A two-dimensional acceptor with heavy–light hole mixing

In effective atomic units H = ½p² + 0.1[(p_x² − p_y²)σ_x + 2p_xp_yσ_y] − 0.1σ_z − 1/r, with Pauli matrices σ for the two hole subbands. Enclose E, the second level with F_z = L_z + σ_z = −1, in the 2D continuum.

Bounds are rounded outwards (lower ones down, upper ones up), and each ε up to which W ≥ 0 is proved is rounded down. Gaps and percentages come from the printed numbers.

The bands' inverse masses are 0.8 and 1.2. At p = 0 the states σ_z = 1, −1 have energies −0.1 and 0.1, so the lowest edge is E₀ = −0.1. The kinetic energy is ½p·Gp for a 4×4 matrix G, whose symmetric choice has eigenvalues 0.6, 1 (×2) and 1.4. The momenta commute, so 0.2iε_abσ_z can be added to G_ab for free, which makes them 0.8 (×3) and 1.6.

The kinetic energy is at least 0.4p², and the sector's second Coulomb level has n = 3/2, so E ≥ −1/(2·0.8·1.5²) − 0.1 ≥ −0.37778.

To prove E ≥ ε, show that H − ε has at most one negative eigenvalue. For a share t of the kinetic energy, write H − ε = [t(p² + λ²)/2 − 1/r] + W. The bracket is diagonal in the Sturmians, which are Coulomb functions with the common exponent λ and ⟨1/r⟩ = 1. Its entries are tλn − 1, with n = radial nodes + |m| + ½, so only the first few are negative. W is a sum of squares ‖Xψ‖². Projecting each Xψ on a few Sturmians can only lower it, and leaves a finite matrix (Bazley–Fox).

Take t = 0.79, λ = 0.79 and ε = −0.34652, so that W = ½p·(G − 0.79)p + diag(0.0000005, 0.2000005). Drop the last term, which is positive. Let c₁ to c₁₀ be ψ's coefficients on (n, m, spin) = (1/2, 0, ↓), (3/2, 0, ↓), (5/2, 0, ↓), (5/2, −2, ↑), (7/2, 0, ↓), (7/2, −2, ↑), (9/2, 0, ↓), (9/2, −2, ↑), (11/2, 0, ↓), (11/2, −2, ↑). The bracket is nonnegative on all others, and on these it gives
  −0.68795c₁² − 0.06385c₂² + 0.56025c₃² + 0.56025c₄² + 1.18435c₅² + 1.18435c₆² + 1.80845c₇² + 1.80845c₈² + 2.43255c₉² + 2.43255c₁₀².
Projected on n ≤ 9/2, the term in p·(G − t)p adds
  0.03871(c₁ + (6/7)c₂ − (5/14)c₃ − 2.083c₄ − (1/2)c₅ − (5√30/21)c₆ − (9/14)c₇ − (15√10/49)c₈ − (5/14)c₉ − 0.4929c₁₀)²
  + 0.07110(c₂ + (3/4)c₃ + (5√6/42)c₄ − (7/12)c₅ − (5√30/18)c₆ − (3/4)c₇ − (5√10/14)c₈ − (5/12)c₉ − 0.5751c₁₀)²
  + 0.09332(c₃ + (10√6/63)c₄ + (5/9)c₅ + 0.2898c₆ − c₇ − (10√10/21)c₈ − (5/9)c₉ − 0.7667c₁₀)²
  + 0.01910(c₄ + 0.4224c₆ − 0.06435c₈ − 0.03277c₁₀)²
  + 0.09217(c₅ + (2√30/21)c₆ − c₉ − (2√210/21)c₁₀)²
  + 0.02185(c₆ + 0.4589c₈ − 0.07756c₁₀)²
  + 0.02145(c₈ + (√21/7)c₁₀)²
  + 0.01147(c₁₀)².
The sum has the diagonal −0.649, 0.0357, 0.699, 0.767, 1.34, 1.47, 1.96, 2.17, 2.57, 2.72. Eliminating c₁₀ down to c₁ gives the pivots 2.72, 2.56, 2.16, 1.93, 1.46, 1.31, 0.760, 0.664, 0.0080, −0.719. With only one negative pivot, E ≥ −0.34652.

Now every square is projected on n ≤ N + 1. The upper bound is Rayleigh–Ritz's on n ≤ N, with its own λ, and both are checked in interval arithmetic.
N | functions | λ | t | lower | upper | gap/binding | seconds, given λ
3/2 | 2 | 0.5 | 0.79 | −0.199 | −0.122 | 0.95 | 0.05
5/2 | 4 | 0.45 | 0.798 | −0.1857 | −0.17979 | 0.073 | 0.05
9/2 | 8 | 0.45 | 0.798 | −0.1818 | −0.18048 | 0.016 | 0.05
13/2 | 12 | 0.45 | 0.79 | −0.18127 | −0.180639 | 0.0078 | 0.05
19/2 | 18 | 0.45 | 0.79 | −0.18098 | −0.180700 | 0.0035 | 0.05
27/2 | 26 | 0.45 | 0.79 | −0.18085 | −0.180711 | 0.0017 | 0.06
39/2 | 38 | 0.45 | 0.79 | −0.180782 | −0.1807149 | 8.3e-4 | 0.06
55/2 | 54 | 0.45 | 0.79 | −0.180751 | −0.1807160 | 4.3e-4 | 0.07
79/2 | 78 | 0.45 | 0.79 | −0.180734 | −0.1807165 | 2.2e-4 | 0.09
111/2 | 110 | 0.45 | 0.79 | −0.1807253 | −0.1807166 | 1.1e-4 | 0.1
159/2 | 158 | 0.45 | 0.79 | −0.1807210 | −0.1807166 | 5.5e-5 | 0.2
The binding energy obeys 0.0807166 ≤ E₀ − E ≤ 0.0807210, and relative gaps use its lower end. The earlier lower bounds fall short of the best upper one by 244% (heaviest mass) and 205% (the worked projection).

At N = 159/2 and λ = 0.45, a small t leaves more Sturmians with tλn < 1, and a large t makes W ≥ 0 fail sooner:
t | 1/(tλ) | W ≥ 0 is proved up to ε = | lower
0.08 | 27.8 | −0.10810 | −0.1819
0.2 | 11.1 | −0.12025 | −0.18083
0.4 | 5.56 | −0.14050 | −0.180748
0.79 | 2.81 | −0.17999 | −0.1807210

The best Ritz function's moments (uncertified) are ⟨1/r⟩ ≈ 0.166, ⟨r⟩ ≈ 7.44, ⟨p²⟩ ≈ 0.170 and ⟨σ_z⟩ ≈ 0.978. The weights of abs(m) = 0 and 2 are 0.0109 and 0.9891.

Other levels, bounded the same way:
sector | level | lower | upper | level − E ≥ | ≤
F_z = 1 | 1 | −2.16488 | −2.16472 | −1.98417 | −1.98399
F_z = 0 | 1 | −0.338195 | −0.338191 | −0.157479 | −0.157470
F_z = 2 | 1 | −0.328533 | −0.328518 | −0.147817 | −0.147797
F_z = −1 | 1 | −1.96912 | −1.96897 | −1.78841 | −1.78824

Varying the coefficient of −σ_z:
coefficient of −σ_z | E₀ | binding at least | at most
0 | 0 | 0.233934 | 0.233985
0.05 | −0.05 | 0.135554 | 0.135633
0.1 | −0.1 | 0.080716 | 0.080721
0.2 | −0.2 | 0.080148 | 0.080156
0.4 | −0.4 | 0.079908 | 0.079915